Order of two Bloch levels at k = (1/2, −1/2) in an oblique lattice with plane group p2

A particle in the infinite continuum has H = −∇² + V, with

V = 0.2 C₁ + 0.2 C₂
C₁ = cos x
C₂ = cos(x + y)

The coordinates are the phases bᵢ·r of the cell's reciprocal basis, so ∇² = ∂x² + 0.5∂x∂y + 2∂y², with energies in units of ħ²b₁²/2m. Reciprocal vectors G = (h, j) have integer entries, and |G|² = h² + 0.5hj + 2j².

At Bloch vector k = (1/2, −1/2), sector A is even under (x, y) → (−x, −y). Sector B is odd under (−x, −y). Bound their lowest levels, E_A and E_B, and Δ = E_B − E_A.

Bounds are rounded outwards (lower ones down, upper ones up). Percentages, and bounds on Δ for this V, come from the printed numbers.

Term by term, V ≥ v = −(0.2×1 + 0.2×1) = −0.4.

Sector A has symmetrized waves of kinetic energy 0.625, 0.875, 2.375, …, of which six are needed.

function | kinetic energy t | mean square
f₁ = cos(x/2 − y/2) | 0.625 | 1/2
f₂ = cos(x/2 + y/2) | 0.875 | 1/2
f₃ = cos(3x/2 − y/2) | 2.375 | 1/2
f₄ = cos(3x/2 + y/2) | 3.125 | 1/2
f₅ = cos(x/2 + 3y/2) | 5.125 | 1/2
f₆ = cos(3x/2 + 3y/2) | 7.875 | 1/2

C₁f₁ = (1/2) f₂ + (1/2) f₃
C₂f₁ = (1/2) f₄ + (1/2) f₅
Vf₁ = 0.1 f₂ + 0.1 f₃ + 0.1 f₄ + 0.1 f₅
C₁f₂ = (1/2) f₁ + (1/2) f₄
C₂f₂ = (1/2) f₂ + (1/2) f₆
Vf₂ = 0.1 f₁ + 0.1 f₂ + 0.1 f₄ + 0.1 f₆

So f₁ has energy θ = 0.625, and squared couplings (after normalization) w₂ = 0.1² = 0.01, w₃ = 0.1² = 0.01, w₄ = 0.1² = 0.01 and w₅ = 0.1² = 0.01. Orthogonal to f₁ and f₂, H ≥ t + v ≥ 2.375 − 0.4 = 1.975. So E = 0.586 is a lower bound if the Schur complement of H − E on f₁ and f₂ is nonnegative. Each other function lowers that by at most the product of its couplings over t + v − E, which leaves 1/2 × [[a, b], [b, c]], with
a = 0.039 − 0.01/1.389 − 0.01/2.139 − 0.01/4.139 ≥ 0.0247
c = 0.389 − 0.01/2.139 − 0.01/6.889 ≥ 0.3828
|b| = |0.1 − 0.01/2.139| ≤ 0.0954
As a > 0 and ac ≥ b², E_A ≥ 0.586. From above, f₁ + u f₂ has energy (0.625 + 0.2 u + 0.975 u²)/(1 + u²), and u = −0.27 gives E_A ≤ 0.599.

Sector B starts at t = 0.625, 0.875, 2.375, …, of which six are needed.

function | t | mean square
g₁ = sin(x/2 − y/2) | 0.625 | 1/2
g₂ = sin(x/2 + y/2) | 0.875 | 1/2
g₃ = sin(3x/2 − y/2) | 2.375 | 1/2
g₄ = sin(3x/2 + y/2) | 3.125 | 1/2
g₅ = sin(x/2 + 3y/2) | 5.125 | 1/2
g₆ = sin(3x/2 + 3y/2) | 7.875 | 1/2

C₁g₁ = −(1/2) g₂ + (1/2) g₃
C₂g₁ = (1/2) g₄ − (1/2) g₅
Vg₁ = −0.1 g₂ + 0.1 g₃ + 0.1 g₄ − 0.1 g₅
C₁g₂ = −(1/2) g₁ + (1/2) g₄
C₂g₂ = −(1/2) g₂ + (1/2) g₆
Vg₂ = −0.1 g₁ − 0.1 g₂ + 0.1 g₄ + 0.1 g₆

Here θ = 0.625, and w₂ = 0.1² = 0.01, w₃ = 0.1² = 0.01, w₄ = 0.1² = 0.01 and w₅ = 0.1² = 0.01. Keeping g₁ and g₂, with E = 0.558 below 2.375 − 0.4:
a = 0.067 − 0.01/1.417 − 0.01/2.167 − 0.01/4.167 ≥ 0.0529
c = 0.217 − 0.01/2.167 − 0.01/6.917 ≥ 0.2109
|b| = |−0.1 − 0.01/2.167| ≤ 0.1047
As a > 0 and ac ≥ b², E_B ≥ 0.558. From above, g₁ + u g₂ has energy (0.625 − 0.2 u + 0.775 u²)/(1 + u²), and u = 0.5 gives E_B ≤ 0.575.

So far −0.041 ≤ Δ ≤ −0.011, which already puts B lower. Now let P project on a sector's n functions of least kinetic energy, listed above or not. Ritz's upper bound ignores the rest. Schur's lower bound keeps the couplings to them, but lowers V to −0.4 among them. Aronszajn's lowers W = V + 0.4 ≥ 0 to WP(PWP)⁻¹PW, and also bounds the second level, which Temple's inequality needs.

sector | n | Ritz (upper) | Schur | Aronszajn | Temple | (upper − best lower)/splitting | time
A | 1 | 0.63 | 0.42 | 0.44 | −0.35 | 691% | 3 ms
A | 3 | 0.5932 | 0.5884 | 0.5884 | 0.5551 | 17% | 3 ms
A | 7 | 0.58909 | 0.58896 | 0.58896 | 0.58706 | 0.47% | 3 ms
A | 16 | 0.58896836 | 0.58896804 | 0.58896804 | 0.58895643 | 0.0012% | 3 ms
B | 1 | 0.63 | 0.42 | 0.44 | −0.35 | 691% | 3 ms
B | 3 | 0.571 | 0.560 | 0.560 | 0.459 | 40% | 3 ms
B | 7 | 0.56180 | 0.56146 | 0.56146 | 0.55292 | 1.2% | 3 ms
B | 16 | 0.56148084 | 0.56148055 | 0.56148056 | 0.56146388 | 0.0010% | 3 ms

Hence −0.02748780 ≤ Δ ≤ −0.02748720, and B is lower. Among all the levels at this k (uncertified), E_A is band 2 and E_B is band 1.

First-order perturbation theory gives Δ = 0, missing the splitting. Second order gives 0.625 − 0.01/0.25 − 0.01/1.75 − 0.01/2.5 − 0.01/4.5 ≈ 0.573 for A, which is provably too low, by about 58% of |Δ|. For B it gives 0.625 − 0.01/0.25 − 0.01/1.75 − 0.01/2.5 − 0.01/4.5 ≈ 0.573, which is provably too high, by about 42% of |Δ|.

By Hellmann–Feynman, ⟨C⟩ is a level's slope in that term's amplitude. Every term has mean 0 in f₁ and g₁. The means in the converged states are uncertified.

term | mean in state A | in state B
C₁ | −0.28 | −0.46
C₂ | −0.02 | −0.17

Removing any one term leaves a proved |Δ| ≤ 0.000001.